Temple's bound with a proved gap for a 10-site piece of the triangular lattice in the Hubbard model

The sites, with one orbital each, lie on a triangular grid:

 1   2       3
       4   5   6
     7   8   9  10

The 15 nearest-neighbour bonds are 1–2, 4–5–6, 7–8–9–10, 2–4, 3–5, 3–6, 4–7, 4–8, 5–8, 5–9, 6–9 and 6–10. The Hamiltonian is H = −t Σ hᵢⱼ + U Σ nᵢ↑nᵢ↓, where hᵢⱼ = Σσ (c†ᵢσ cⱼσ + h.c.) hops along a bond. Here t = 1 and U = 3, so energies are in units of t.

With five electrons and total spin 1/2, this finite lattice model has 3,300 multiplets, with energies E₀ ≤ E₁ ≤ …. We bound E₀ from both sides, using only products of the Hamiltonian with vectors.

Bounds are rounded outwards: lower ones (including Temple's ρ) down, and upper ones (the mean energies) up. Differences and percentages come from the printed numbers.

Temple's inequality says that a state with mean energy m and variance σ² gives E₀ ≥ m − σ²/(ρ − m), provided that m < ρ ≤ E₁. It follows from ⟨(H − E₀)(H − ρ)⟩ ≥ 0. A Ritz value for E₁ is an upper bound, so it can't serve as ρ. But the repulsion is positive, so no level Eⱼ falls as U grows, and at U = 0 all are known. The one-electron levels are −3.6003, −2.0055, −1.0253, −0.6441, 0.1832, 0.5013, 1.3360, 1.3680, 1.7773 and 2.1095. Listing their occupations from the lowest up, the free doublets begin:

level | occupations | energy
E₀ | 221 | −12.2369
E₁ | 2201 | −11.8557
E₂ | 212 | −11.2567
E₃ | 22001 | −11.0284
E₄–E₅ | 2111 | −10.8755
E₆ | 220001 | −10.7103
E₇ | 2102 | −10.4943

The free E₁ gives ρ = −11.856, but at U = 3 the best trial state has m = −10.923131, which is above it. So start from E₇ ≥ −10.495 and raise U in steps, with the start and the steps planned from the numerical low spectrum up to the final U. Eⱼ ≥ x means that at most j levels lie below x, so finding i of them in a window under x leaves at most j − i below the window, there and at all larger U. Residuals verify each value to 10⁻⁴ (0.1 s in all, without the planning).

U | known | eigenvalues found below that | conclusion
0.3 | E₇ ≥ −10.495 | −10.5234 | E₆ ≥ −10.524
0.6 | E₆ ≥ −10.524 | −10.5454, −10.6022, −10.6425 | E₃ ≥ −10.643
0.95 | E₃ ≥ −10.643 | −10.6660 | E₂ ≥ −10.667
2.3 | E₂ ≥ −10.667 | −10.6920 | E₁ ≥ −10.693

So ρ = −10.693 is valid at U = 3, whereas such a chain from E₄ or E₆ is estimated to end near −10.92 or −10.87. The trial states are Lanczos vectors grown from the free ground doublet, which has Σ⟨nᵢ↑nᵢ↓⟩ = 0.0109 + 0.0590 + 0.0143 + 0.1233 + 0.0607 + 0.1084 + 0.0532 + 0.0881 + 0.0534 + 0.0254 = 0.5967, and so m ≈ −12.2369 + 3×0.5967. The tridiagonal matrix begins with −10.45, −2.12, 0.42, 1.01, −1.20 on its diagonal and 1.88, 3.09, 5.82, 5.19 beside it. Lehmann's bound is Temple's for the vector of the same Krylov space that makes it highest. Widths are shares of the 0.477 that m gains in all.

Lanczos steps | m ≥ E₀ | σ² | ρ − m | Temple | width | Lehmann | width
0 | −10.446 | 3.54 | −0.247 | no bound | – | no bound | –
1 | −10.8524 | 0.425 | 0.1594 | −13.52 | 559% | −13.31 | 515%
2 | −10.893 | 0.134 | 0.200 | −11.57 | 142% | −11.40 | 106%
3 | −10.909 | 0.0480 | 0.216 | −11.14 | 48% | −11.06 | 32%
4 | −10.916 | 0.0248 | 0.223 | −11.03 | 24% | −10.979 | 13%
6 | −10.921 | 0.00644 | 0.228 | −10.950 | 6.1% | −10.936 | 3.1%
8 | −10.92256 | 0.00139 | 0.22956 | −10.9287 | 1.3% | −10.9257 | 0.66%
10 | −10.92287 | 0.000548 | 0.22987 | −10.9253 | 0.51% | −10.92383 | 0.20%
12 | −10.92301 | 0.000322 | 0.23001 | −10.9245 | 0.31% | −10.92340 | 0.082%
15 | −10.923115 | 0.000075 | 0.230115 | −10.92345 | 0.070% | −10.923216 | 0.021%
20 | −10.923131 | 0.0000010 | 0.230131 | −10.923136 | 0.0010% | −10.923134 | 0.00063%

Taking E₀ ≈ −10.923131, after three steps the upper bound is off by 0.014 and Temple's by 0.22. The inequality allows the admixed states to sit at ρ, 0.230 above E₀, while their typical excitation energy σ²/(m − E₀) is 0.0480/0.014 ≈ 3.4. The numerical E₁ ≈ −10.446 in place of ρ would narrow Temple's last bracket by a factor of 2.07. Temple's last bound is −10.923136, and Lehmann's best gives −10.923134 ≤ E₀ ≤ −10.923131. This doublet is nondegenerate, with the next at least 0.230131 higher.